Charge transfer with three strictly correlated electrons on 10 sites of a face-centred cubic lattice

A finite lattice model has three electrons, at most one per site. With coordinates in units of 1/√2, the sites are A (1,3,0), B (0,4,0), C (1,0,1), D (1,2,1), E (2,3,1), F (1,4,1), G (2,5,1), H (1,1,2), J (2,2,2), K (2,6,2). The Coulomb pair energy 120/r is rounded to w = 120, 85, 69, 60, 54, 49, 45, 42, 40, 33, 28 at squared distances r² = 1, 2, 3, 4, 5, 6, 7, 8, 9, 13, 19. For 0 ≤ x ≤ 0.5 the mean occupations are ρ = A 0.5 − x, B 0.6 − x, C 0.5, D 0.3, E 0.1, F x, G 0.2, H 0.1 + x, J 0.2, K 0.5. A plan is a mixture of configurations (lists of occupied sites) with these means, and V(x) is the least mean repulsion of any plan.

The pair energies are
    B  C   D   E   F   G   H   J   K
A 120 54 120 120 120  69  60  69  45
B     40  69  69 120  69  45  49  49
C         85  54  42  33 120  69  28
D            120  85  54 120 120  40
E                120  85  69 120  54
F                    120  54  69  69
G                         40  54 120
H                            120  33
J                                 42

Lower bounds. For a potential u on the sites, let c be the least of repulsion minus summed u over the 120 configurations. Averaging over a plan gives V(x) ≥ c + Σ u_i ρ_i(x), a line of slope u_F + u_H − u_A − u_B. Each u below is optimal at the stated x, and a configuration that attains c is in brackets.
1. At x = 0, u = (116, 82, 36, 101, 70, 89, 29, 47, 65, 0) has c = 238 − 263 = −25 (ABJ) and Σuρ = 186 − 62x, so V ≥ 161 − 62x.
2. At x = 0.5, u = (38, 27, 60, 93, 56, 56, 19, 100, 64, 0) has c = 138 − 138 = 0 (AHK) and Σuρ = 125.3 + 91x, so V ≥ 125.3 + 91x.
3. Lines 1 and 2 cross at x ≈ 0.23, where u = (40, 29, 16, 59, 48, 53, 27, 28, 41, 0) has c = 138 − 68 = 70 (AHK) and Σuρ = 84.3 + 12x, so V ≥ 154.3 + 12x.
4. Lines 1 and 3 cross at x ≈ 0.09, where u = (97, 67, 32, 93, 66, 89, 29, 43, 61, 0) has c = 216 − 218 = −2 (ACF) and Σuρ = 161.5 − 32x, so V ≥ 159.5 − 32x.
5. Lines 2 and 3 cross at x ≈ 0.37, where u = (38, 27, 22, 73, 56, 56, 19, 42, 44, 0) has c = 138 − 80 = 58 (AHK) and Σuρ = 90.5 + 33x, so V ≥ 148.5 + 33x.
6. Lines 3 and 4 cross at x ≈ 0.12, where u = (47, 33, 18, 63, 50, 55, 29, 29, 45, 0) has c = 156 − 94 = 62 (ACG) and Σuρ = 93.9 + 4x, so V ≥ 155.9 + 4x.
7. Lines 3 and 5 cross at x ≈ 0.28, where u = (38, 27, 14, 62, 53, 56, 27, 31, 41, 0) has c = 138 − 69 = 69 (AHK) and Σuρ = 82.8 + 22x, so V ≥ 151.8 + 22x.

Upper bounds. At both ends, and wherever the highest line changes, a plan attains it:
x = 0: 0.3 BDK + 0.2 ACG + 0.1 ABJ + 0.1 ACK + 0.1 AHK + 0.1 BCE + 0.1 BCJ costs 0.3·158 + 0.2·156 + 0.1·238 + 0.1·127 + 0.1·138 + 0.1·163 + 0.1·158 = 161.
Lines 1 and 4, x = 1.5/30 = 0.05: 0.3 BDK + 0.2 ACG + 0.15 AHK + 0.15 BCJ + 0.1 BCE + 0.05 ACF + 0.05 AJK costs 0.3·158 + 0.2·156 + 0.15·138 + 0.15·158 + 0.1·163 + 0.05·216 + 0.05·156 = 157.9.
Lines 4 and 6, x = 3.6/36 = 0.1: 0.3 BDK + 0.2 ACG + 0.2 AHK + 0.1 BCE + 0.1 BCJ + 0.1 CFJ costs 0.3·158 + 0.2·156 + 0.2·138 + 0.1·163 + 0.1·158 + 0.1·180 = 156.3.
Lines 6 and 3, x = 1.6/8 = 0.2: 0.3 AHK + 0.2 BDK + 0.2 CFJ + 0.1 BCE + 0.1 BCG + 0.1 CDG costs 0.3·138 + 0.2·158 + 0.2·180 + 0.1·163 + 0.1·142 + 0.1·172 = 156.7.
Lines 3 and 7, x = 2.5/10 = 0.25: 0.25 AHK + 0.2 CFJ + 0.15 BDK + 0.15 CDG + 0.1 BCE + 0.05 BGH + 0.05 BHK + 0.05 CFK costs 0.25·138 + 0.2·180 + 0.15·158 + 0.15·172 + 0.1·163 + 0.05·154 + 0.05·127 + 0.05·139 = 157.3.
Lines 7 and 5, x = 3.3/11 = 0.3: 0.2 AHK + 0.2 CDG + 0.2 CFJ + 0.1 BCE + 0.1 BDK + 0.1 BHK + 0.1 FHK costs 0.2·138 + 0.2·172 + 0.2·180 + 0.1·163 + 0.1·158 + 0.1·127 + 0.1·156 = 158.4.
Lines 5 and 2, x = 23.2/58 = 0.4: 0.2 CDG + 0.2 CFJ + 0.2 FHK + 0.1 AHK + 0.1 BEH + 0.1 BHK + 0.1 CDK costs 0.2·172 + 0.2·180 + 0.2·156 + 0.1·138 + 0.1·183 + 0.1·127 + 0.1·153 = 161.7.
x = 0.5: 0.2 CDG + 0.2 CFJ + 0.2 FHK + 0.1 BHK + 0.1 CFH + 0.1 DHK + 0.1 EHK costs 0.2·172 + 0.2·180 + 0.2·156 + 0.1·127 + 0.1·216 + 0.1·193 + 0.1·156 = 170.8.
Mixing neighbouring plans attains it in between, so V is exact throughout. Its greatest sag below its end-to-end chord is 8.6, and relative to that the largest gap was 123% with 2 lines, 22% with 3 or 4, 7.6% with 5 and 3.0% with 6.

At a kink two potentials are optimal, so their difference stops a combination of counts n from fluctuating:
x | slope | in every optimal plan
0.05 | −62 → −32 | 4n(FGK) − 4n(D) − 11n(B) − 15n(A) = −11, and also n(AB) = 1
0.1 | −32 → 4 | 17n(GK) + 10n(CH) + 9n(EJ) + 2n(D) − 8n(A) = 19, and also n(ABF) = 1
0.2 | 4 → 12 | 2n(K) + n(H) − 2n(BDJ) − 5n(A) = −2, and also n(EFGK) = 1
0.25 | 12 → 22 | 7n(E) + 5n(DFH) + 2n(GJK) = 7, and also n(DEFH) = 1
0.3 | 22 → 33 | 11n(DH) + 8n(C) + 3n(EJ) − 8n(G) = 11, and also n(DEHJ) = 1
0.4 | 33 → 91 | 29n(H) + 19n(C) + 10n(DJ) = 29, and also n(CH) = 1
For any bias b between 33 and 91, V(x) − bx is least at x = 0.4.